Bounds on ground-state correlations in the t–J model on the dice lattice at n = 2/3

Spin-½ electrons move on an infinite two-dimensional lattice with sites A, B and C in each cell, and the operators c are projected so that no site is doubly occupied. Each cell's bonds, with the far end's cell offset in brackets, are A–B, B–A(1,0), C–A(1,0), B–A(0,1), C–A(0,1), C–A(1,1). Coordination numbers are 6 for A, and 3 for B and C.

  H = Σ_bonds [−t T_ij + J(S_i·S_j − (1/4) n_i n_j)],

with T_ij = Σ_σ (c†_iσ c_jσ + h.c.), n_i = n_i↑ + n_i↓ and S_i the spin at i. Here t = 1 and J = 0.4. There are n = 2/3 electrons per site, or 2 per cell, and e is the ground-state energy per site. What can be proved about ⟨n(A00) n(B00)⟩ and ⟨S(A00)·S(B00)⟩ and about other local means, in any ground state averaged over the translations and point symmetries of H? Sites are named by position, so B10 is site B of cell (1,0).

Bounds and proved ranges are rounded outwards (lower ends down, upper ends up). Percentages and ratios come from the printed numbers.

Averaging also over spin rotations changes none of the means bounded here. The state's expectation values (moments) have the given density, and obey four more kinds of constraint. Minimizing and maximizing a mean over all symmetric moments that do so is a semidefinite program, whose dual certifies the range.

Positivity: ⟨O†O⟩ ≥ 0 for every O on one bond, and for all linear combinations of the following. Operators are taken from windows: those of radius 0 to 4, counted in bonds, around the sites A00 B00 hold 2, 9, 20, 36 and 56 sites. The largest supplies c_i. That of radius 1 supplies S_i; n_i; c†_i c_j; c_i c_j; ñ_i c_j; S_i c_j; S_i S_j; ñ_i c_l. Here a pair i, j is a bond; l is two bonds from i; ñ_i = n_i − 2/3. Adjoints and all spin components are included. Positivity is also imposed for all O on the sites B00 C00 A01 A10. These involve 798 moments and give e ≥ −0.974.

Energy: a ground state lies below every trial state. Uncorrelated sites, filled at random, have energy −4/45. A Fermi sea with one fixed spin direction on each site (a net spin of 0.33 per site) gives e ≤ −0.742. Separate strips holding 8/9 of the bonds, in matrix-product states of bond dimension 120, give e ≤ −0.838. So the moments' energy is held below −0.838.

Stationarity: ⟨[H, O]⟩ = 0 for every number-conserving O. A search among O of low degree gave eleven independent equations with no new moments, raising the bound to −0.973. An example follows. We write S_ij = ½ c†_i σ c_j + h.c. (σ being the Pauli matrices).
O = Σ_σ c†_iσ c_jσ − h.c., with i = B11, j = A11, gives after merging equivalent terms
  −2⟨n(A11)⟩ + 2⟨n(B11)⟩ − 2⟨T(A11,A12)⟩ + 2⟨T(B01,B11)⟩ + 2⟨T(C01,B11)⟩ + ⟨T(C00,B11)⟩ − 0.2⟨n(A11) T(B11,A12)⟩ + ⟨n(B11) T(A11,A12)⟩ + 0.8⟨S(A11)·S(B11,A12)⟩ − 4⟨S(B11)·S(A11,A12)⟩ + 0.2⟨n(B01) T(A11,B11)⟩ − ⟨n(A11) T(B01,B11)⟩ − 0.8⟨S(B01)·S(A11,B11)⟩ + 4⟨S(A11)·S(B01,B11)⟩ + 0.2⟨n(C01) T(A11,B11)⟩ − ⟨n(A11) T(C01,B11)⟩ − 0.8⟨S(C01)·S(A11,B11)⟩ + 4⟨S(A11)·S(C01,B11)⟩ + 0.1⟨n(C00) T(A11,B11)⟩ − 0.5⟨n(A11) T(C00,B11)⟩ − 0.4⟨S(C00)·S(A11,B11)⟩ + 2⟨S(A11)·S(C00,B11)⟩ = 0.
Without stationarity, the moments found at the lowest and highest ⟨n(A00) n(B00)⟩ make it 1.05 and −0.42.

Stability: the state is a ground state of H − μN for some chemical potential μ, so ⟨O†[H − μN, O]⟩ ≥ 0. This is imposed for linear combinations of one-site operators from the window of radius 1. Since μ is unknown, they have to conserve N. For Hermitian O it is the sum rule ⟨[O, [H, O]]⟩ ≥ 0:
  O = n(A00) gives 6⟨T(A00,B00)⟩ ≥ 0;
  O = Sᶻ(A00) gives 1.5⟨T(A00,B00)⟩ − 1.6⟨S(A00)·S(B00)⟩ ≥ 0.

The table has the proved ranges as constraints are added, and then as some are weakened again.
constraints | ⟨n(A00) n(B00)⟩ | ⟨S(A00)·S(B00)⟩ | seconds
single bonds and energy | 0.044 to 0.579 | −0.434 to 0.118 | <0.1
positivity and energy | 0.220 to 0.520 | −0.194 to 0.080 | 9
+ stationarity | 0.274 to 0.514 | −0.191 to 0.078 | 9
+ stability | 0.274 to 0.514 | −0.191 to 0.078 | 9
all four, with the mean-field ceiling −0.742 | 0.233 to 0.549 | −0.206 to 0.106 | 9
no energy ceiling | 0.145 to 0.667 | −0.235 to 0.148 | 8
no energy ceiling and no stability | 0.142 to 0.667 | −0.235 to 0.167 | 8
For ⟨n(A00) n(B00)⟩, stationarity narrows the range by 20%. With no ceiling it is 2.2 times as wide. For ⟨S(A00)·S(B00)⟩, stationarity narrows the range by 1.8%. With no ceiling it is 1.4 times as wide.

With all constraints, the proved ranges are these, beside uncertified values.
mean | bonds apart | proved range | best trial state | mean field
⟨n(A00)⟩ | 0 | 0.413 to 0.773 | 0.559 | 0.500
⟨n(B00)⟩ | 0 | 0.613 to 0.794 | 0.720 | 0.750
⟨T(A00,B00)⟩ | 1 | 0.293 to 0.429 | 0.362 | 0.371
⟨T(A00,A01)⟩ | 2 | −0.235 to 0.292 | 0.077 | −0.00003
⟨T(C00,B11)⟩ | 2 | −0.520 to 0.553 | −0.0001 | −0.109
⟨T(C00,B10)⟩ | 2 | −0.394 to 0.508 | 0.100 | −0.195
⟨T(B00,B10)⟩ | 2 | −0.322 to 0.361 | −0.038 | −0.00002
⟨S(A00)·S(B00)⟩ | 1 | −0.191 to 0.078 | −0.049 | 0.085
⟨S(A00)·S(A01)⟩ | 2 | −0.209 to 0.145 | −0.009 | 0.063
⟨S(C00)·S(B10)⟩ | 2 | −0.469 to 0.163 | −0.086 | 0.138
⟨S(C00)·S(B11)⟩ | 2 | −0.521 to 0.250 | −0.024 | 0.140
⟨S(B00)·S(B10)⟩ | 2 | −0.267 to 0.250 | 0.020 | 0.141
⟨n(A00) n(B00)⟩ | 1 | 0.274 to 0.514 | 0.368 | 0.341
⟨n(C00) n(B11)⟩ | 2 | 0.239 to 0.684 | 0.513 | 0.560
⟨n(A00) n(A01)⟩ | 2 | 0.128 to 0.615 | 0.311 | 0.250
⟨n(C00) n(B10)⟩ | 2 | 0.260 to 0.661 | 0.510 | 0.553

The sign of the spin correlation is left open for ⟨S(A00)·S(B00)⟩, ⟨S(A00)·S(A01)⟩, ⟨S(C00)·S(B10)⟩, ⟨S(C00)·S(B11)⟩ and ⟨S(B00)·S(B10)⟩. The ranges exclude the mean-field value of ⟨S(A00)·S(B00)⟩. The energy itself is known to 18% of the 0.749 gained over the uncorrelated sites: −0.973 ≤ e ≤ −0.838.